Seven strictly correlated electrons in a row of three model atoms

On a continuous line, the density ρ is a sum of normalized peaks, with weights 3 for exp(−|x|), 3 for exp(−2|x − 4|) and 1 for exp(−1.5|x − 7|). Pairs at distance d repel with w = 1/d. V is the least mean repulsion of any plan, a joint distribution of the seven positions with density ρ.

Bounds on the repulsion are rounded outwards (lower ones down, upper ones up). Gaps come from the printed numbers.

Let N(x) be the mean number to the left of x. For falling, convex w, Seidl's plan is optimal (Colombo, De Pascale and Di Marino): draw t uniformly from (0, 1), and put the electrons where N(x) = t, t + 1, t + 2, t + 3, t + 4, t + 5 and t + 6. It keeps the count in every interval as steady as whole numbers allow. Here the electrons' territories meet at x = −0.41, 0.40, 2.66, 3.81, 4.21 and 5.63.

To bound its energy, cut t into K equal slices. Since w is convex, a pair's mean repulsion in a slice is at least w at its mean distance (Jensen), and at most the chord of w there, drawn across all distances that the positions' ranges allow (w at the least, if they are unbounded). For K = 5, with the chords from unrounded positions:
t | ranges of the positions | mean positions | repulsion ≥ | ≤
0 to 0.2 | −∞ to −2.01, −0.41 to −0.22, 0.40 to 0.63, 2.66 to 3.13, 3.81 to 3.90, 4.21 to 4.32, 5.63 to 6.43 | −3.015, −0.312, 0.511, 2.923, 3.857, 4.264, 6.064 | 10.11 | 11.07
0.2 to 0.4 | −2.01 to −1.32, −0.22 to −0.07, 0.63 to 0.91, 3.13 to 3.40, 3.90 to 3.97, 4.32 to 4.46, 6.43 to 6.86 | −1.63, −0.14, 0.76, 3.27, 3.94, 4.39, 6.67 | 10.64 | 11.08
0.4 to 0.6 | −1.32 to −0.92, −0.07 to 0.07, 0.91 to 1.30, 3.40 to 3.57, 3.97 to 4.04, 4.46 to 4.66, 6.86 to 7.16 | −1.105, 0.000, 1.096, 3.490, 4.007, 4.555, 7.008 | 10.82 | 11.23
0.6 to 0.8 | −0.92 to −0.63, 0.07 to 0.22, 1.30 to 1.91, 3.57 to 3.71, 4.04 to 4.12, 4.66 to 4.97, 7.16 to 7.62 | −0.7657, 0.1436, 1.5825, 3.6426, 4.0795, 4.8023, 7.3596 | 10.71 | 11.18
0.8 to 1 | −0.63 to −0.41, 0.22 to 0.40, 1.91 to 2.66, 3.71 to 3.81, 4.12 to 4.21, 4.97 to 5.63, 7.62 to ∞ | −0.5131, 0.3107, 2.2946, 3.7606, 4.1632, 5.2559, 8.2840 | 10.26 | 11.14

Averaging over the slices, with the last upper bound standing for V in gap/V:
K | V ≥ | V ≤ | gap/V | time
1 | 9.8 | no bound | – | 0.01 s
2 | 10.3 | 14.6 | 41% | 0.02 s
5 | 10.508 | 11.140 | 6.0% | 0.06 s
20 | 10.557 | 10.607 | 0.47% | 0.2 s
100 | 10.5617 | 10.5652 | 0.033% | 0.9 s
500 | 10.56203 | 10.56239 | 0.0034% | 4 s

The dual certificate is the Kantorovich potential u, whose slope at x is the leftward force from the other electrons when one is at x. With u(−∞) = 0, uncertified and from unrounded positions:
x | ρ | N(x) | the others | u′ | u
−5 | 0.010 | 0.010 | −0.4, 0.4, 2.7, 3.8, 4.2, 5.7 | 0.13 | 0.85
−4 | 0.027 | 0.027 | −0.4, 0.4, 2.7, 3.8, 4.2, 5.8 | 0.19 | 1.01
−3 | 0.075 | 0.075 | −0.3, 0.5, 2.9, 3.8, 4.2, 6.0 | 0.30 | 1.25
−2 | 0.20 | 0.203 | −0.2, 0.6, 3.1, 3.9, 4.3, 6.4 | 0.57 | 1.66
−1 | 0.55 | 0.552 | 0.0, 1.2, 3.5, 4.0, 4.6, 7.1 | 1.28 | 2.52
0 | 1.5 | 1.501 | −1.1, 1.1, 3.5, 4.0, 4.6, 7.0 | 0.22 | 3.93
1 | 0.56 | 2.452 | −1.2, 0.0, 3.4, 4.0, 4.5, 6.9 | −0.76 | 3.03
2 | 0.26 | 2.825 | −0.6, 0.2, 3.7, 4.1, 5.0, 7.7 | 0.23 | 2.79
3 | 0.48 | 3.130 | −2.4, −0.3, 0.5, 3.9, 4.3, 6.2 | 1.74 | 3.62
4 | 3.0 | 4.478 | −1.1, 0.0, 1.0, 3.5, 4.5, 7.0 | −0.15 | 7.45
5 | 0.45 | 5.812 | −0.6, 0.2, 2.0, 3.7, 4.1, 7.7 | −1.95 | 3.38
6 | 0.23 | 6.080 | −2.9, −0.3, 0.5, 2.9, 3.8, 4.3 | −0.72 | 2.24
7 | 0.76 | 6.495 | −1.1, 0.0, 1.1, 3.5, 4.0, 4.5 | −0.42 | 1.70
8 | 0.17 | 6.887 | −0.5, 0.3, 2.2, 3.8, 4.2, 5.2 | −0.31 | 1.33
9 | 0.038 | 6.975 | −0.4, 0.4, 2.6, 3.8, 4.2, 5.5 | −0.21 | 1.08

Moving the peaks, with their shapes fixed (K = 200):
centres | V ≥ | V ≤
0, 2, 3.5 | 15.8795 | 15.8814
0, 3, 5.25 | 12.3703 | 12.3718
0, 6, 10.5 | 8.9186 | 8.9198
0, 8, 14 | 8.2011 | 8.2023